Is NCNCS linear or bent?

Let ρ be the departure of the C–N–C angle of NCNCS from 180°, in radians, and model the bend as motion in a whole plane with radius ρ. In cm⁻¹,

H = −1.16∇² + V, V = −1033.3ρ² + 1680.7ρ⁴.

V was fitted to MP2/def2-TZVPP energies along a relaxed scan, cut at ρ = 0.9 to suit the fit (rms error 4 cm⁻¹), and K = 1.16 comes from the mass-weighted length of that path's inner part; the rounded numbers define H. Its levels E(n, ℓ) have n radial nodes and angular momentum ℓ. Bound γ = 1 − 4[E(0,1) − E(0,0)]/[E(1,0) − E(0,0)], which is −1 for a harmonic linear molecule and +1 for a rigidly bent one. All claims are about this model, not about experiment.

Bounds, including derived ones, are rounded outwards (lower ones down, upper ones up). Slacks come from the printed numbers.

V is lowest, −158.82, at an angle of 148.2°. Put t = ρ². The uncertainty relation in sector ℓ is ⟨−∇²⟩⟨t⟩ ≥ (ℓ + 1)², so a line under V(t) gives a bound. V exceeds its tangent at t = b by 1680.7(t − b)². For ℓ = 0, b = 0.311 gives −162.56 + 2√(1.16·12.0954), so E(0,0) ≥ −156. For ℓ = 1, b = 0.32 gives −172.10 + 4√(1.16·42.348), so E(0,1) ≥ −145. For ℓ = 2, b = 0.335 gives −188.62 + 6√(1.16·92.769), so E(0,2) ≥ −127.

From above, the radial function ρ^p exp(−kt) has ⟨tʲ⟩ = (p + 1)…(p + j)/(2k)ʲ and kinetic energy 2Kk(1 + ℓ²/p), or 2Kk at ℓ = 0. For ℓ = 0, p = 5 and k = 10.5 give kinetic energy 24.36 and ⟨V⟩ = −295.23 + 160.07, so E(0,0) ≤ −110.8. For ℓ = 1, p = 5 and k = 10.4 give kinetic energy 28.95 and ⟨V⟩ = −298.07 + 163.16, so E(0,1) ≤ −105.9. For ℓ = 2, p = 6 and k = 11.4 give kinetic energy 44.08 and ⟨V⟩ = −317.24 + 181.05, so E(0,2) ≤ −92.1.

Barta's bound, the least local energy Hψ/ψ of a nodeless radial function, can follow the shape of V. The function exp(−21.4t)(1 + 2.48t)^14 has local energy

(−61.8048 − 1364.03t + 3726.45t² − 11088.1t³ + 10337t⁴)/(1 + 2.48t)²,

which dips to −115.53 at t = 0.33. The table gives its minimum, checked by Sturm's theorem, and each bound's slack, which is its distance to the opposite bound in the last row of the final table, relative to the zero-point energy 45.51.

ℓ | Barta's function | bound | slack | slack of the tangent | slack from above
0 | exp(−21.4t)(1 + 2.48t)^14 | −115.6 | 5.0% | 94% | 5.5%
1 | ρ exp(−25.38t)(1 + 1.69t)^20 | −108.74 | 1.7% | 81% | 4.6%
2 | ρ² exp(−28.64t)(1 + 1.25t)^27 | −94.12 | 1.1% | 73% | 3.4%

E(1,0) has a node, so Barta's bound does not reach it. Write V = −800.18127 + 1286.066ρ² + 1680.7(ρ² − 0.69)², and replace the square of R = ρ² − 0.69 by RPR ≤ R², where P projects on N states of the oscillator in front, as Bazley and Fox do. That lowers every level and leaves a finite matrix. With Ritz values from above, in N + 1 states:

N | E(0,0) | E(0,1) | E(0,2) | E(1,0) | γ | time
2 | [−417, −76] | [−341, −82] | [−266, −74] | [−260, 30] | no bound | 10 ms
4 | [−134, −111] | [−109.3, −107.5] | [−94.23, −93.53] | [−87, −24] | [−3.5, 1.0] | 10 ms
6 | [−113.61, −113.29] | [−108.08, −107.95] | [−93.656, −93.622] | [−33.1, −31.8] | [0.717, 0.746] | 10 ms
8 | [−113.3143, −113.3117] | [−107.9725, −107.9705] | [−93.62783, −93.62701] | [−31.9010, −31.8937] | [0.73743, 0.73770] | 20 ms
10 | [−113.31199, −113.31195] | [−107.97080, −107.97076] | [−93.627118, −93.627101] | [−31.89443, −31.89432] | [0.737588, 0.737593] | 20 ms

So in this model NCNCS is quasi-linear, on the bent side. Its ground level lies below the barrier to linearity, by about 113 cm⁻¹. E(1,0) − E(0,2), which is zero for an oscillator, lies in [61.732, 61.733].

Gaps and ratios use the printed bounds unless stated. Intermediate decimals and uncertified values are each rounded from full precision. The verdict uses the row N = 10.